Counting the levels of a sum of two powers

In the continuum in three dimensions, H = −∇² + V(r) (ħ = 1, mass ½), with V(r) = √r − 4/r. For E = 3.8, 3.2 and 2.5, limit the number N(ℓ) of levels below E with angular momentum ℓ, and the total Σ(2ℓ + 1)N(ℓ).

Limits and their constants are rounded outwards to the digits shown (lower ones down, upper ones up), before being turned into whole counts. The tables' limits and the percentages come from the printed numbers.

In t = ln r, N(ℓ) counts the levels of −d²/dt² − q below −λ², where λ = ℓ + ½ and q = r²(E − V). At E = 3.8, q = 4r + 3.8r² − r^(5/2), which peaks at r ≈ 10 and vanishes at 16.4. As q ≤ 103.88 ≤ 10.5², only ℓ ≤ 9 can count (Hardy). Each nodal interval needs its own share of ∫q₊^p dt, where q₊ = max(q, 0) (Bargmann for p = 1, otherwise Glaser–Martin–Grosse–Thirring):
∫q₊ dt ≈ 140.944, times 1/2, gives N ≤ 70.48/λ
∫q₊² dt ≈ 9674.3, times 3/16, gives N ≤ 1814/λ³
∫q₊⁴ dt ≈ 7.1555×10⁷, times 945/8192, gives N ≤ 8255000/λ⁷
∫√q₊ dt ≈ 22.593, times 2/π, gives N ≤ 14.39, as V is monotonic (Calogero–Cohn)
Solvable wells in t, with y ∝ r^b, give both limits. Morse's c + A(2y − y²) has ⌈(√A − √(λ² − c))/|b| − ½⌉ levels. A negative count means none. Interval arithmetic proves:
(a) Aimed at ℓ = 0, y = (r/10)^(3/2) allows q ≥ 100(2y − y²), so N ≥ ⌈37/6 − 2λ/3⌉.
(b) Aimed at ℓ = 6, y = (r/10)^(5/4) allows q ≤ 4.14 + 100(2y − y²), so N ≤ ⌈7.500 − 4√(λ² − 4.14)/5⌉ for λ² > 4.14.
(c) Aimed at ℓ = 0, y = (r/9.6)^(5/4) allows q ≤ 0.01 + 110(2y − y²), so N ≤ ⌈7.891 − 4√(λ² − 0.01)/5⌉.
The table has the three integral limits that depend on λ, which are to be rounded down, and the lettered ones, which are to be rounded up. Then come the range that all the limits prove, Calogero and Cohn's included, and the true N from a validated node count.
ℓ | p=1 | p=2 | p=4 | (a) | (b) | (c) | proved | N
0 | 140.96 | 14600 | 1060000000 | 5.83 | none | 7.50 | 6–8 | 7
1 | 46.99 | 538 | 484000 | 5.16 | none | 6.70 | 6–7 | 6
2 | 28.2 | 117 | 13600 | 4.50 | 6.34 | 5.90 | 5–6 | 5
3 | 20.2 | 42.4 | 1290 | 3.83 | 5.23 | 5.10 | 4–6 | 5
4 | 15.7 | 19.91 | 221 | 3.16 | 4.29 | 4.30 | 4–5 | 4
5 | 12.9 | 10.91 | 54.3 | 2.50 | 3.42 | 3.50 | 3–4 | 3
6 | 10.9 | 6.61 | 16.9 | 1.83 | 2.57 | 2.70 | 2–3 | 2
7 | 9.40 | 4.30 | 6.19 | 1.16 | 1.73 | 1.90 | 2 | 2
8 | 8.30 | 2.96 | 2.58 | 0.50 | 0.90 | 1.10 | 1 | 1
9 | 7.42 | 2.12 | 1.19 | −0.17 | 0.08 | 0.30 | 0–1 | 0
The total, 227, is bracketed by 6 + 18 + 25 + 28 + 36 + 33 + 26 + 30 + 17 = 219 and 8 + 21 + 30 + 42 + 45 + 44 + 39 + 30 + 17 + 19 = 295. For ℓ ≤ 9, Bargmann alone allows 1359, and all the integrals 651. Numerically, as λ rises from ½, N drops at λ ≈ 0.76, 2.07, 3.51, 4.98, 6.47, 7.96 and 9.45. These have Σλ ≈ 35.20 and Σλ³ ≈ 1795, which are 50% and 99% of their Lieb–Thirring limits, 70.48 and 1814.

At E = 3.2, q = 4r + 3.2r² − r^(5/2), which peaks at r ≈ 7.7 and vanishes at 12.4. As q ≤ 56.01 ≤ 7.5², only ℓ ≤ 6 can count. The integrals are about 79.038, 2906.6, 6229700 and 17.358, so N ≤ 39.52/λ, 545.0/λ³, 718700/λ⁷ and 11.06.
(a) Aimed at ℓ = 0, y = (r/7.7)^(3/2) allows q ≥ −0.03 + 56(2y − y²), so N ≥ ⌈4.488 − 2√(λ² + 0.03)/3⌉.
(b) Aimed at ℓ = 0, y = (r/7.7)^(5/4) allows q ≤ 0.02 + 56(2y − y²), so N ≤ ⌈5.487 − 4√(λ² − 0.02)/5⌉.
ℓ | p=1 | p=2 | p=4 | (a) | (b) | proved | N
0 | 79.1 | 4360 | 92000000 | 4.13 | 5.11 | 5–6 | 5
1 | 26.4 | 162 | 42100 | 3.48 | 4.30 | 4–5 | 4
2 | 15.9 | 34.9 | 1180 | 2.81 | 3.50 | 3–4 | 3
3 | 11.3 | 12.8 | 112 | 2.15 | 2.69 | 3 | 3
4 | 8.79 | 5.99 | 19.3 | 1.48 | 1.89 | 2 | 2
5 | 7.19 | 3.28 | 4.73 | 0.81 | 1.09 | 1–2 | 1
6 | 6.08 | 1.99 | 1.47 | 0.15 | 0.29 | 1 | 1
The total, 95, is bracketed by 5 + 12 + 15 + 21 + 18 + 11 + 13 = 95 and 6 + 15 + 20 + 21 + 18 + 22 + 13 = 115.

At E = 2.5, q = 4r + 2.5r² − r^(5/2), which peaks at r ≈ 5.3 and vanishes at 8.75. As q ≤ 26.76 ≤ 5.5², only ℓ ≤ 4 can count. The integrals are about 40.113, 700.32, 341160 and 12.770, so N ≤ 20.06/λ, 131.4/λ³, 39360/λ⁷ and 8.13.
(a) Aimed at ℓ = 0, y = (r/5.3)^(3/2) allows q ≥ 26(2y − y²), so N ≥ ⌈2.899 − 2λ/3⌉.
(b) Aimed at ℓ = 0, y = (r/5.3)^(5/4) allows q ≤ 0.05 + 27(2y − y²), so N ≤ ⌈3.657 − 4√(λ² − 0.05)/5⌉.
ℓ | p=1 | p=2 | p=4 | (a) | (b) | proved | N
0 | 40.2 | 1060 | 5040000 | 2.56 | 3.30 | 3–4 | 4
1 | 13.4 | 38.94 | 2310 | 1.89 | 2.48 | 2–3 | 3
2 | 8.03 | 8.41 | 64.5 | 1.23 | 1.67 | 2 | 2
3 | 5.74 | 3.07 | 6.12 | 0.56 | 0.87 | 1 | 1
4 | 4.46 | 1.45 | 1.06 | −0.11 | 0.07 | 0–1 | 0
The total, 30, is bracketed by 3 + 6 + 10 + 7 = 26 and 4 + 9 + 10 + 7 + 9 = 39.